Ground-state bootstrap of coupled anharmonic modes

On the whole of ℝ³, with ħ = 1, H = ½(p_x² + p_y² + p_z²) + V and
  V = 0.5x² + 0.5x⁴ + 0.5y² + 0.1y⁴ + 0.5z² + z⁴ + 2x²z − 0.25x³z − 0.5xyz.
Bound the ground energy E₀ on both sides.

Bounds, including derived ones, are rounded outwards (lower ones down, upper ones up). Widths, growth factors and percentages come from the printed numbers.

The partial derivatives of V are
  V_x = 2x³ − 0.75x²z + 4xz − 0.5yz + x
  V_y = 0.4y³ − 0.5xz + y
  V_z = −0.25x³ + 4z³ + 2x² − 0.5xy + z
Stationarity, ⟨[H, O]⟩ = 0, gives
  O = xp_x: ⟨p_x²⟩ = 2⟨x⁴⟩ − 0.75⟨x³z⟩ + 4⟨x²z⟩ − 0.5⟨xyz⟩ + ⟨x²⟩
  O = yp_y: ⟨p_y²⟩ = 0.4⟨y⁴⟩ − 0.5⟨xyz⟩ + ⟨y²⟩
  O = zp_z: ⟨p_z²⟩ = −0.25⟨x³z⟩ + 4⟨z⁴⟩ + 2⟨x²z⟩ − 0.5⟨xyz⟩ + ⟨z²⟩
  O = p_x: 2⟨x³⟩ − 0.75⟨x²z⟩ + 4⟨xz⟩ − 0.5⟨yz⟩ + ⟨x⟩ = 0
  O = p_y: 0.4⟨y³⟩ − 0.5⟨xz⟩ + ⟨y⟩ = 0
So E₀ = ⟨ε⟩, with ε = 1.5x⁴ − 0.75x³z + 0.3y⁴ + 3z⁴ + 5x²z − 1.25xyz + x² + y² + z².

Every state has ⟨O†O⟩ ≥ 0, and the ground state also has ⟨O†[H, O]⟩ ≥ 0, as O cannot lower its energy. For O = ∂_x + W, with a polynomial W, these are ⟨P⟩ ≥ 0 and ⟨N⟩ ≥ 0, where
  P = xV_x + W² − W_x, N = ½V_xx − 2WV_x + 0.5|∇W|², and likewise in the other variables.

From below:
  O = ∂_x − 0.08 + 1.1x + 0.04y − 0.04z + 0.02x² + 0.04xy + 0.44xz + 0.02y² − 0.22yz + 0.37z²: P₁ = 2.0004x⁴ + 0.0016x³y − 0.7324x³z + 0.0024x²y² + 0.0264x²yz + 0.2084x²z² + 0.0016xy³ − 0.164xyz² + 0.3256xz³ + 0.0004y⁴ − 0.0088y³z + 0.0632y²z² − 0.1628yz³ + 0.1369z⁴ + 0.044x³ + 0.0896x²y + 4.9664x²z + 0.0472xy² − 0.952xyz + 0.7788xz² + 0.0016y³ − 0.0192y²z + 0.0472yz² − 0.0296z³ + 2.2068x² + 0.0816xy − 0.1584xz − 0.0016y² + 0.032yz − 0.0576z² − 0.216x − 0.0464y − 0.4336z − 1.0936
  O = ∂_y + 0.03 + 1.1y − 0.03z − 0.07x² − 0.02xy − 0.25xz + 0.02y² − 0.01yz − 0.04z²: P₂ = 0.0049x⁴ + 0.0028x³y + 0.035x³z − 0.0024x²y² + 0.0114x²yz + 0.0681x²z² − 0.0008xy³ − 0.0096xy²z + 0.0066xyz² + 0.02xz³ + 0.4004y⁴ − 0.0004y³z − 0.0015y²z² + 0.0008yz³ + 0.0016z⁴ − 0.154x²y + 0.0042x²z − 0.044xy² − 1.0488xyz + 0.015xz² + 0.044y³ − 0.0232y²z − 0.0874yz² + 0.0024z³ − 0.0042x² − 0.0012xy − 0.015xz + 2.2112y² − 0.0666yz − 0.0015z² + 0.02x + 0.026y + 0.0082z − 1.0991
  O = ∂_z − 0.03x + 0.02y + 1.4z + 0.96x² − 0.02xy − 0.23xz + 0.02y² − 0.02yz − 0.53z²: P₃ = 0.9216x⁴ − 0.0384x³y − 0.6916x³z + 0.0388x²y² − 0.0292x²yz − 0.9647x²z² − 0.0008xy³ − 0.0084xy²z + 0.0304xyz² + 0.2438xz³ + 0.0004y⁴ − 0.0008y³z − 0.0208y²z² + 0.0212yz³ + 4.2809z⁴ − 0.0576x³ + 0.0396x²y + 4.7018x²z − 0.002xy² − 0.564xyz − 0.6122xz² + 0.0008y³ + 0.0552y²z − 0.0772yz² − 1.484z³ + 0.0009x² − 0.0012xy − 0.084xz + 0.0004y² + 0.056yz + 2.96z² + 0.23x + 0.02y + 1.06z − 1.4
  ε − 0.5P₁ − 0.5P₂ − 0.5P₃ = 0.03655x⁴ + 0.017x³y − 0.0555x³z − 0.0194x²y² − 0.0043x²yz + 0.3441x²z² + 0.009xy²z + 0.0635xyz² − 0.2947xz³ + 0.0994y⁴ + 0.005y³z − 0.02045y²z² + 0.0704yz³ + 0.7903z⁴ + 0.0068x³ + 0.0124x²y + 0.1638x²z − 0.0006xy² + 0.0324xyz − 0.0908xz² − 0.0232y³ − 0.0064y²z + 0.0587yz² + 0.7556z³ − 0.10175x² − 0.0396xy + 0.1287xz − 0.105y² − 0.0107yz − 0.45045z² − 0.017x + 0.0002y − 0.3173z + 1.79635
This is 1.62 plus a sum of squares, whose exact Gram matrix has size 10.
Hence E₀ ≥ 1.62.

From above:
  O = ∂_x + 3.1x: N₄ = −12.4x⁴ + 4.65x³z − 24.8x²z + 3.1xyz − 3.2x² − 0.75xz + 2z + 5.305
  O = ∂_y + 1.4y: N₅ = −1.12y⁴ + 1.4xyz − 2.2y² + 1.48
  O = ∂_z + 4z: N₆ = 2x³z − 32z⁴ − 16x²z + 4xyz − 2z² + 8.5
  −ε − 0.13N₄ − 0.37N₅ − 0.11N₆ + 0.01V_x + 0.05V_y + 0.06V_z = 0.112x⁴ − 0.0745x³z + 0.1144y⁴ + 0.52z⁴ + 0.005x³ − 0.0235x²z − 0.111xyz + 0.02y³ + 0.24z³ − 0.464x² − 0.03xy + 0.1125xz − 0.186y² − 0.005yz − 0.78z² + 0.01x + 0.05y − 0.2z − 2.17225
This equals −3.36 + vᵀGv, where the positive pivots of G's Gaussian elimination show that it is a sum of squares:
  v = (z², y², xz, x², z, y, x, 1), G = [0.52, 0, 0, −0.027, 0.12, 0, −0.011, −0.42; 0, 0.1144, 0, 0, 0, 0.01, 0, −0.14; 0, 0, 0.054, −0.03725, 0.011, −0.0555, 0.0008, 0.063; −0.027, 0, −0.03725, 0.112, −0.01255, 0, 0.0025, −0.24; 0.12, 0, 0.011, −0.01255, 0.06, −0.0025, −0.00675, −0.1; 0, 0.01, −0.0555, 0, −0.0025, 0.094, −0.015, 0.025; −0.011, 0, 0.0008, 0.0025, −0.00675, −0.015, 0.016, 0.005; −0.42, −0.14, 0.063, −0.24, −0.1, 0.025, 0.005, 1.18775], pivots ≈ 0.52, 0.11, 0.054, 0.085, 0.030, 0.016, 0.0064, 0.029
Hence E₀ ≤ 3.36.

Give weight 1 to x, y and z and weight 2 to each momentum. Both conditions, for all O up to a total weight, and stationarity, for products of two such O, form a semidefinite program in the moments. Its least and greatest ⟨H⟩ bound E₀, and its duals are checked exactly. The width between the bounds is relative to the zero-point energy, E₀ − min V ≈ 2.43.

constraints | free moments | lower | upper | width | seconds
⟨V⟩ with position moments only | 34 | −0.4836 | none | — | 0.03
weight 2, without ⟨O†[H, O]⟩ ≥ 0 | 28 | 1.64 | none | — | 0.06
weight 2 (13 operators) | 46 | 1.64 | 2.90 | 0.52 | 0.1
weight 3 (32 operators) | 134 | 1.932 | 2.027 | 0.039 | 1
weight 4 (71 operators) | 263 | 1.943534 | 1.9454 | 7.7×10⁻⁴ | 25

Trial states give E₀ ≤ 2.004 (Hartree product) and E₀ ≤ 1.943632 (24 oscillator states a variable). The bootstrap's upper bound passes the first at weight 4.

With constraints left out at weight 3, each bound's distance from the opposite end of the best interval, [1.943534, 1.943632], grows by the factor in brackets:

restriction | lower | upper
no O above weight 2 mixes variables | 1.908 (×3.1) | 2.22 (×3.3)
⟨O†[H, O]⟩ ≥ 0 only to weight 2, stationarity kept | 1.64 (×26) | 2.90 (×11)
⟨O†O⟩ only to weight 2 | 1.64 (×26) | 2.74 (×9.5)
no O of weight 3 acts on x | 1.81 (×11) | 2.61 (×8.0)
no O of weight 3 acts on z | 1.74 (×18) | 2.59 (×7.7)

The same constraints bound other means. The further columns are uncertified.

mean of | certified at weight 3 | a loose optimum at weight 2, without ⟨O†[H, O]⟩ ≥ 0 | Hartree product state
x | [−0.161, −0.060] | −0.18 | −0.020
y | [0.012, 0.045] | 0.054 | 0.0012
z | [−0.259, −0.196] | −0.26 | −0.18
x² | [0.39, 0.53] | 0.64 | 0.34
y² | [0.414, 0.432] | 0.49 | 0.41
z² | [0.303, 0.367] | 0.45 | 0.28
xy | [−0.074, −0.027] | −0.092 | 0 within 10⁻⁴
yz | [−0.037, −0.007] | −0.045 | −0.00022
xz | [0.042, 0.128] | 0.17 | 0.0036

The covariance of x and y is in [−0.074, −0.019], so they are anticorrelated. The variance of y is at least 0.411, so the dipole sum rule makes its polarizability at least 4 × 0.411² ≥ 0.675. A Gaussian with variances 0.33, 0.41 and 0.24, centred at (−0.02, 0, −0.16), gives E₀ ≤ 2.0255, above the best upper bound by 3.4% of the zero-point energy.